3 + 4 + 4 unequal charges on the sphere S² with the Riesz repulsion 1/r²

11 classical particles lie on the unit sphere in ℝ³: 3 of kind A with charge q = 1, 4 of kind B with charge q = 2 and 4 of kind C with charge q = 10. A pair at chord distance r has the energy qq′ times 1/r². Enclose the lowest total energy E₀.

Bounds are rounded outwards (lower ones down, upper ones up). Unless stated otherwise, gaps come from the printed bounds, and shares of the gap are rounded so that they add up.

With t = x·y = 1 − r²/2, two unit charges have f(t) = 1/(2 − 2t). The zonal polynomials of S² are P₁ = t, P₂ = (3t² − 1)/2, P₃ = (5t³ − 3t)/2, P₄ = (35t⁴ − 30t² + 3)/8, … By the addition theorem, Σ_ij z_i z_j P_k(t_ij) ≥ 0 for any weights z.

First take z = q. Then any h = Σ c_k P_k ≤ f with c₁, c₂, … ≥ 0 gives E₀ ≥ [2601c₀ − 419h(1)]/2, as Σq = 51 and Σq² = 419. That is the Delsarte–Yudin problem for M = 2601/419 ≈ 6.208 equal particles. If their low multipoles vanished, a particle's partners would have Σ t^j = M⟨t^j⟩ − 1, with the uniform average ⟨t^j⟩, that is −1, 1.0692, −1, 0.2415, … The best h of degree m touches f at the nodes t of their Gauss or Radau rule, with weights w, and proves 209.5 Σ w f. The table uses the unrounded t and w.
m | t (w) | f(t) | lower bound
1 | −0.192 (5.21) | 0.4195 | 457.6
2 | −1 (1.07), 0.016 (4.14) | 0.2500, 0.5084 | 496.8
3 | −0.939 (1.21), 0.033 (4) | 0.2578, 0.5173 | 498.7

A single h touches f at the same t for all pairs, whatever their charges. Instead give pairs of the kinds a and b their own h_ab = c_ab + Σ G_k[a, b] P_k ≤ f. If the matrices G_k are positive semidefinite, each multipole term T_k = ½ Σ_ij q_i q_j G_k[a_i, a_j] P_k(t_ij) is nonnegative, and E is a constant plus Σ_pairs qq′(f − h_ab) + Σ T_k. A certificate of degree 3, checked in interval arithmetic, is
h_AA = 0.7016 + 1.237 P₁ + 1.114 P₂ + 0.847 P₃
h_AB = 0.7332 + 1.152 P₁ + 0.98 P₂ + 0.64 P₃
h_AC = 0.7048 + 0.783 P₁ + 0.455 P₂ + 0.158 P₃
h_BB = 0.7454 + 1.074 P₁ + 0.863 P₂ + 0.486 P₃
h_BC = 0.6868 + 0.73 P₁ + 0.401 P₂ + 0.12 P₃
h_CC = 0.5899 + 0.497 P₁ + 0.187 P₂ + 0.03 P₃
The G_k pass an exact positivity test, with determinants 1.2×10⁻⁶, 5.5×10⁻⁷, 7.6×10⁻⁷. The constant is qq′c_ab for each pair, less ½q² Σ_k G_k[a, a] for each particle:
E₀ ≥ 3 × 0.7016 + 24 × 0.7332 + 120 × 0.7048 + 24 × 0.7454 + 320 × 0.6868 + 600 × 0.5899 − 1.5 × 3.198 − 8 × 2.423 − 200 × 0.714 = 528.9022.

Semidefinite programs give the best certificates. The middle columns are the dual optimum's nearest shell with at least 0.05 partners, as t (partners), and are uncertified.
degree | A around A | A around B | A around C | B around B | B around C | C around C | lower bound | seconds
1 | 0.112 (2) | 0.092 (3) | −0.07 (3) | 0.071 (3) | −0.094 (4) | −0.288 (3) | 462.9 | 0.07
2 | 0.467 (1.31) | 0.438 (2.57) | 0.212 (2.23) | 0.409 (1.91) | 0.17 (3.17) | −0.165 (2.55) | 511.1 | 0.1
3 | 0.694 (2) | 0.653 (0.91) | 0.34 (1.95) | 0.609 (1.45) | 0.273 (2.82) | −0.181 (2.51) | 529.21 | 0.1
4 | 0.743 (1.68) | 0.692 (0.65) | 0.363 (1.96) | 0.636 (1.44) | 0.287 (2.74) | −0.195 (2.57) | 531.88 | 0.2
5 | 0.754 (1.7) | 0.698 (0.2) | 0.402 (1.96) | 0.637 (1.37) | 0.31 (2.69) | −0.16 (2.18) | 534.54 | 0.2
9 | 0.762 (0.52) | 0.695 (0.37) | 0.432 (2) | 0.623 (1.21) | 0.322 (2.63) | −0.141 (1.83) | 535.710 | 0.5
16 | 0.762 (0.55) | 0.697 (0.35) | 0.432 (2.01) | 0.624 (1.24) | 0.322 (2.62) | −0.14 (1.84) | 535.716 | 0.8

The best of 800 numerical descents (point group Cs) has its nearest pairs in these ranges (up to four in a row).
pairs | t (partners) | energy of all such pairs
A around A | 0.79 (0.67), −0.59 (1.33) | 3.055
A around B | 0.73 to 0.68 (1), −0.09 (0.5), −0.2 (0.5), −0.63 (0.5) | 19.680
A around C | 0.47 to 0.41 (1.5), −0.13 (0.5), −0.36 (0.5), −0.92 (0.5) | 75.145
B around B | 0.62 (0.5), 0.08 (0.5), −0.55 (1), −0.72 (1) | 12.362
B around C | 0.37 to 0.29 (2.75), −0.28 (0.25), −0.54 (0.25), −0.9 to −0.93 (0.75) | 192.944
C around C | −0.1 (1), −0.19 (1), −0.66 (0.5), −0.74 (0.5) | 233.496
So 535.716 ≤ E₀ ≤ 536.682. Relative to the upper bound, the gap is 7.1% with a single h of degree 3, and with matrices 14% at degree 1, 4.8% at 2, 1.4% at 3, 0.89% at 4, 0.40% at 5, 0.18% at 9 and 0.18% at 16.

From unrounded values, the last gap comes from f − h on AC pairs (18%), T₄ (14%), f − h on BC pairs (13%), T₅ (12%) and other terms, each no larger (43% in all). In the degree-16 certificate, the top eigenvectors of G₁, G₂, …, times the charges, weight a C 5.69, 3.7, 1.64, −0.07, −1.31, −1.61 times as much as an A, against the charge ratio 10.